Ising model on the triangular bilayer, with J₁, J₁′, W and h

The infinite triangular bilayer consists of the integer points (x, y, z) with z = 0 or 1, with metric R² = x² + xy + y² + z². Each site has a spin σ = ±1, and H = Σ J σᵢσⱼ + Σ W σᵢσⱼσₖ − Σ h σᵢ, counting each pair once, with couplings labelled by symmetry class. W acts on every image of the equilateral triangle (0,0,0), (1,0,0), (0,1,0) (2 per site).

class | R² | example | pairs per site
1 | 1 | (0,0,0) to (1,0,0), Δz = 0 | 3
1′ | 1 | (0,0,0) to (0,0,1), Δz = ±1 | 1/2

Bound the ground-state energy per site, E₀, for (J₁, J₁′, W, h) = (5, 1, −1, 4), (5, 2, 2, 1) and (8, −4, 3, 2).

With spatial averages M = ⟨σ⟩, C = ⟨σᵢσⱼ⟩ and T = ⟨σᵢσⱼσₖ⟩, the energy per site is E = 3J₁C₁ + (1/2)J₁′C₁′ + 2WT − hM. An inequality that holds in every state of a small cluster can be averaged over all the cluster's symmetry images. That makes it a linear constraint on these moments in any configuration, periodic or not. Below, a, b, c, … are the values on a cluster's sites, in order, and brackets give the classes of their pairs. Each step adds a constraint that the last optimum violates, and minimizes E again. The steps were picked from a wider search, with the final certificate known.

For (5, 1, −1, 4), E = −4M + 15C₁ + (1/2)C₁′ − 2T. Term by term, E ≥ −43/2 at the moments (M, C₁, C₁′, T) = (1, −1, −1, 1).
On the pair a (0,0,0), b (1,0,0) [in class 1], L₁ = ⟨(1−a)(1−b)⟩ = 1 − 2M + C₁ ≥ 0. It was −2 at the last optimum; now linear programming gives E ≥ −35/2 at (0, −1, −1, 1).
On the equilateral triangle a (0,0,0), b (1,0,0), c (0,1,0) [all pairs in class 1], ⟨(a+b+c)²⟩ = 3 + 6C₁ ≥ 1, as the sum is odd, so L₂ = 1 + 3C₁ ≥ 0. It was −2; now E ≥ −53/6 at (1/3, −1/3, −1, 1).
On (0,0,0), (0,0,1) [in class 1′], L₃ = ⟨(1−a)(1−b)⟩ = 1 − 2M + C₁′ ≥ 0. It was −2/3; now E ≥ −17/2 at (1/3, −1/3, −1/3, 1).
On (0,0,0), (1,0,0), (0,1,0) [all pairs in class 1; abc in T], L₄ = ⟨(1−a)(1−b)(1−c)⟩ = 1 − 3M + 3C₁ − T ≥ 0. It was −2; now E ≥ −37/6 at (−1/3, −1/3, −1, 1).
On the sites of L₃, L₅ = ⟨(1+a)(1+b)⟩ = 1 + 2M + C₁′ ≥ 0. It was −2/3; now E ≥ −35/6 at (−1/3, −1/3, −1/3, 1).
The certificate is E + 35/6 = (10/3)L₂ + (5/3)L₄ + (1/2)L₅ + (1/3)(1 − T), in which no term is negative. From above, a search of periodic cells suggests σ = +1 only where x − y − z ≡ 0 mod 3 (6-site cell). Per cell 12 of 18 and 2 of 3 pairs are antiparallel, which matches the optimum, so E₀ = −35/6.
Relative to the ordering energy (a uniformly random configuration’s energy minus this one’s), 35/6, the gap went 269%, 200%, 51%, 46%, 5.7%, 0, and dropping one constraint reopens it to 114% (L₂), 46% (L₄) or 5.7% (L₅). For general couplings the multipliers are (3J₁ − J₁′ − h)/3 on L₂, (J₁′ + h)/3 on L₄, J₁′/2 on L₅ and (−J₁′ − 6W − h)/3 on (1 − T). Varying h alone, the proof holds for −1 ≤ h ≤ 5. Above 5 the structure is beaten by σ = −1 only where y + z ≡ 0 mod 2 (4-site cell), with moments (0, −1/3, −1, 0).

For (5, 2, 2, 1), E = −M + 15C₁ + C₁′ + 4T. With L₁ to L₅, E ≥ −10 at (0, −1/3, −1, −1).
On the sites of L₄, L₆ = ⟨(1+a)(1+b)(1+c)⟩ = 1 + 3M + 3C₁ + T ≥ 0. It was −1; now E ≥ −29/3 at (1/3, −1/3, −1/3, −1).
The certificate is E + 29/3 = (14/3)L₂ + L₃ + (1/3)L₆ + (11/3)(1 + T). Take σ = −1 only where x − y − z ≡ 0 mod 3 (6-site cell). Per cell 12 of 18 and 2 of 3 pairs are antiparallel, which matches the optimum, so E₀ = −29/3.
Relative to the ordering energy, 29/3, the gap went 3.4%, 0, and dropping one constraint reopens it to 6.9% (L₃) or 3.4% (L₆). Dropping just L₂ costs nothing. As M = 1/3 − (1/3)L₂ + (1/3)L₆ − (1/3)(1 + T), any configuration within ε of E₀ has 1/3 − (1/11)ε ≤ M ≤ 1/3 + ε.

For (8, −4, 3, 2), E = −2M + 24C₁ − 2C₁′ + 6T. With L₁ to L₆, E ≥ −50/3 at (1/3, −1/3, 1, −1).
The certificate is E + 50/3 = L₁ + (23/3)L₂ + 2(1 − C₁′) + 6(1 + T). Take σ = −1 only where x − y ≡ 0 mod 3 (6-site cell). Per cell 12 of 18 and 0 of 3 pairs are antiparallel, which matches the optimum, so E₀ = −50/3.
For general couplings the multipliers are h/2 on L₁, (6J₁ − h)/6 on L₂, −J₁′/2 on (1 − C₁′) and 2W on (1 + T). Varying W alone, the proof holds for W ≥ 0.

The searches whose results were kept took 0.5 s.